# A lower bound from separate bonds, with squares for the couplings between them: one C–C π bond and one C–O σ bond of vinyl acetate with its C2–O3 bond stretched to 2.40 Å

Vinyl acetate (C₄H₆O₂, SMILES C=COC(C)=O, with its heavy atoms numbered from the left), with its C2–O3 bond stretched from 1.38 to 2.40 Å. Bond lengths in Å: C1–C2 1.32. We keep 4 electrons in 4 atom-centred combinations of RHF/6-31G orbitals, and freeze the other 42. They are 1 = sp(C2→O3), 2 = sp(O3→C2), 3 = p(C1), 4 = p(C2). Only the Coulomb integrals (pp|qq) and the larger exchange integrals (pq|pq) are kept, and the mean field of the others is included in h.

H = Σ h_pq E_pq + ½ Σ (pq|rs) (E_pq E_rs − δ_qr E_ps), where E_pq = a†_p↑ a_q↑ + a†_p↓ a_q↓. It is defined by these rounded integrals, in units of 5 millihartree, with h_pq = h_qp and (pq|rs) = (qp|rs) = (rs|pq). Any others are zero.
h11 = −295, h22 = −313, h33 = −233, h44 = −282, h12 = −26, h34 = −30
(11|11) = 123, (11|22) = 60, (11|33) = 63, (11|44) = 109, (22|22) = 158, (22|33) = 34, (22|44) = 48, (33|33) = 124, (33|44) = 66, (44|44) = 125
(14|14) = 7

Proved bounds are rounded outwards, the gaps between them come from the printed numbers, and a number after “at most” is rounded up. Means, estimates and other approximate numbers below are rounded one at a time, so a list of them can miss its exact total in the last digit, and one that shows as zero may just be small. The bounds and gains that are used to compare choices come from unrounded coefficients, so a proof with rounded ones can differ from them. Choices that are combined are tuned again together, so their gains do not simply add.

The aim is to bound the lowest energy E of 4 electrons from below, while solving nothing larger than two orbitals. Write E12 for E_pq with p = 1 and q = 2, n1 = E11, T12 = E12 + E21, d1 = n1 (n1 − 1)/2 for double occupation, and |X|² = X†X.

An exchange integral K = (pq|pq) contributes −½ K n_p n_q − 2K S_p·S_q + K P_pq to H, where S_p is the spin in orbital p and P_pq = (E_pq² + E_qp²)/2 moves a pair. Between fragments, count its first term as part of the Coulomb repulsion.

## Choosing the fragments

Keep together pairs of orbitals that form bonds in the Hartree–Fock state, and give each fragment the number of electrons that it has there, rounded:
A: orbitals 1 and 2, joined by h12 = −26, with two electrons
B: orbitals 3 and 4, joined by h34 = −30, with two electrons
Solving each bond in the mean field of the rest gives occupations near m = (0.5, 1.5, 1, 1). The potential that these put on each orbital from the other fragments is (168.5, 82, 82.5, 124.75). Measure each fragment's excess of electrons Q, and each bond's dipole D, from them:
QA = n1 + n2 − 2, QB = n3 + n4 − 2
DA = (n1 − n2)/2 + 0.5, DB = (n3 − n4)/2

Then, with the mean field's double counting as the constant,
H = −207.25 + HA + HB + W − 14 S1·S4 + 7 P14
HA = −126.5 n1 − 231 n2 + 123 d1 + 158 d2 + 60 n1 n2 − 26 T12
HB = −150.5 n3 − 157.25 n4 + 124 d3 + 125 d4 + 66 n3 n4 − 30 T34
W = 62.625 QA QB − 28.25 QA DB + 43.25 QB DA − 28.5 DA DB

## A trial state

Each bond's lowest singlet comes from a 3 × 3 matrix. With the electrons created in the order of their orbitals, up before down, the fragments' states are close to
φA = 9|20⟩ + 35|↑↓⟩ − 35|↓↑⟩ + 50|02⟩, with ⟨HA⟩ ≈ −340.72 and ⟨DA²⟩ ≈ 0.28
φB = 29|20⟩ + 50|↑↓⟩ − 50|↓↑⟩ + 33|02⟩, with ⟨HB⟩ ≈ −279.36 and ⟨DB²⟩ ≈ 0.28
From the unrounded means, their product Φ has an energy of about −827.31. Mixing in a little of what the couplings do to it, in amounts that are tuned numerically with the whole of H, gives
ψ = (1 + 0.13 DA DB) Φ
and summing exactly over its determinants shows that E ≤ −827.66.

## A first bound

Each P_pq − 2 S_p·S_q is at least −1, as its two parts act on different occupations, so the exchange contributes at least −7. W has only cross terms, and since 2xy ≥ −x² − y², it becomes a sum of squares once enough of each Q² and D² is added. What is added is subtracted from that fragment's Hamiltonian. The amounts are tuned numerically. A Q² costs nothing so long as the fragment still prefers its own number of electrons, but a D² costs its mean value, so the tuning keeps those small.

Completing squares exactly, with the last Q eliminated, confirms that
W + 54.5 QA² + 52.9 QB² + 32.9 DA² + 24.4 DB² ≥ 0.
Subtract from each fragment's Hamiltonian all the terms that were added for it to complete squares, and also μQ, with μ = −36, which changes nothing as the Q add up to zero. Its lowest levels with each number of electrons, rounded down, are then these.

| fragment | 0 | 1 | 2 | 3 | 4 |
| --- | --- | --- | --- | --- | --- |
| A | −298.23 | −329.95 | −350.39 | −342.50 | −348.23 |
| B | −283.60 | −279.07 | −287.26 | −258.27 | −242.10 |

Adding the lowest of each gives E ≥ −207.25 − 7 − 350.39 − 287.26 = −851.9.

The lower bound is at most 24.24 below the upper bound. Evaluating each nonnegative part in ψ shows where that slack lies.

| part | slack |
| --- | --- |
| the bound on the exchange | 7.00 |
| the quadratic form | 15.53 |
| fragment A, above its lowest level | 0.49 |
| fragment B, above its lowest level | 1.21 |
| rounding of the total and of the rows above | 0.01 |

## What to improve

The couplings lower the energy from Φ to ψ by only about 0.35, as they act at second order, while this bound pays for them at first order. The cure is to use squares whose large part gives zero on Φ.

With the best coefficients, better squares would gain this much (computed, not proved).

| better squares for | gain |
| --- | --- |
| the exchange | 4.35 |
| the dipoles | 14.50 |

Treat the exchange and the dipoles. Together they could gain about 19.73.

Besides rounding, two things can make a proof fall short: its tuning leaves safety margins, and it doesn't split a coupling between two fragments if either unrounded part would be under a fifth of it.

## Squares for the exchange

The spin S_p of one orbital in a bond turns the bond's singlet into its triplet. So does the anti-Hermitian spin current S_pq − S_qp, where S_pq = ½ a_p† σ a_q with σ the Pauli matrices. A combination Y of the two annihilates the singlet if, apart from its sign, the current's coefficient is the covalent amplitude divided by the sum of the ionic ones. Rounding that gives
Y1 = S1 − 0.59(S12 − S21)
Y4 = S4 + 0.81(S34 − S43)

For a spin S_r in another fragment, summing over components, |α Y_p + ½ τ S_r|²/α = τ S_p·S_r + α |Y_p|² + (τ²/4α) S_r², and α can grow until an excited level of p's fragment comes down to its ground state. With tuned values, and rounding up,
−6 S1·S4 + 11|Y1|² + 0.82 S4² ≥ 0
−8 S1·S4 + 15|Y4|² + 1.07 S1² ≥ 0

Removing a pair from orbital p, with b_p = a_p↓ a_p↑, either starts from Q > 0 in its fragment or ends at Q < −1. With brackets for the projectors on these, and e_p = 1 − n_p + d_p for an empty orbital, the squares |α b_p [Q > 0] + τ b_q|²/α + |α′ b_p† [Q < −1] + τ b_q†|²/α′ give, after rounding up,
7 P14 + 29 d1 [QA > 0] + 1.69 d4 + 92 e1 [QA < −1] + 0.54 e4 ≥ 0

## Squares for the dispersion

Give half of each product of two dipoles to each of its bonds. The terms of W with a dipole are then Σ D V, where the fields are
VA = 43.25 QB − 14.25 DB
VB = −28.25 QA − 14.25 DA
D doesn't vanish on a bond's state φ, but the anti-Hermitian current E_pq − E_qp excites φ in nearly the same way. So R = D + y (E_pq − E_qp) nearly annihilates it, when y minimizes the length of Rφ:
RA = DA − 0.31(E12 − E21), with ⟨|RA|²⟩ ≈ 0.025 in φA
RB = DB − 0.31(E34 − E43), with ⟨|RB|²⟩ ≈ 0.002 in φB
The current drops out of the cross term of the square w |R + V/2w|² = w |R|² + D V + V²/4w, because it commutes with V. That replaces D V by −V²/4w, a polarization energy, and subtracts w |R|² from the bond's Hamiltonian. So w can grow until that brings one of the bond's other levels down to φ. Tuning all the coefficients together gives w = 36.1 for A and w = 41.2 for B. What is left of W is its terms with two Q, which we call W′.

## The improved bound

Completing squares exactly, with the last Q eliminated, confirms that
W′ − VA²/144.4 − VB²/164.8 + 43.2 QA² + 53.1 QB² + 2.4 DA² + 3.2 DB² ≥ 0.
Subtract from each fragment's Hamiltonian all the terms that were added for it to complete squares, and also μQ, with μ = −33, which changes nothing as the Q add up to zero. Its lowest levels with each number of electrons, rounded down, are then these.

| fragment | 0 | 1 | 2 | 3 | 4 |
| --- | --- | --- | --- | --- | --- |
| A | −340.43 | −315.23 | −343.24 | −341.95 | −339.43 |
| B | −278.94 | −280.77 | −281.48 | −262.86 | −250.59 |

Adding the lowest of each gives E ≥ −207.25 − 343.24 − 281.48 = −831.97.

The lower bound is at most 4.31 below the upper bound. Evaluating each nonnegative part in ψ shows where that slack lies.

| part | slack |
| --- | --- |
| the squares for S1·S4 | 0.84 |
| the squares for P14 | 0.33 |
| the square with RA | 1.05 |
| the square with RB | 0.20 |
| the quadratic form | 0.83 |
| fragment A, above its lowest level | 0.61 |
| fragment B, above its lowest level | 0.44 |
| rounding of the total and of the rows above | 0.01 |

## Result

So −831.97 ≤ E ≤ −827.66 is proved for this Hamiltonian. The window is 4.31 wide (about 22 millihartree). Diagonalizing in floating point gives E ≈ −827.88, which isn't part of the proof.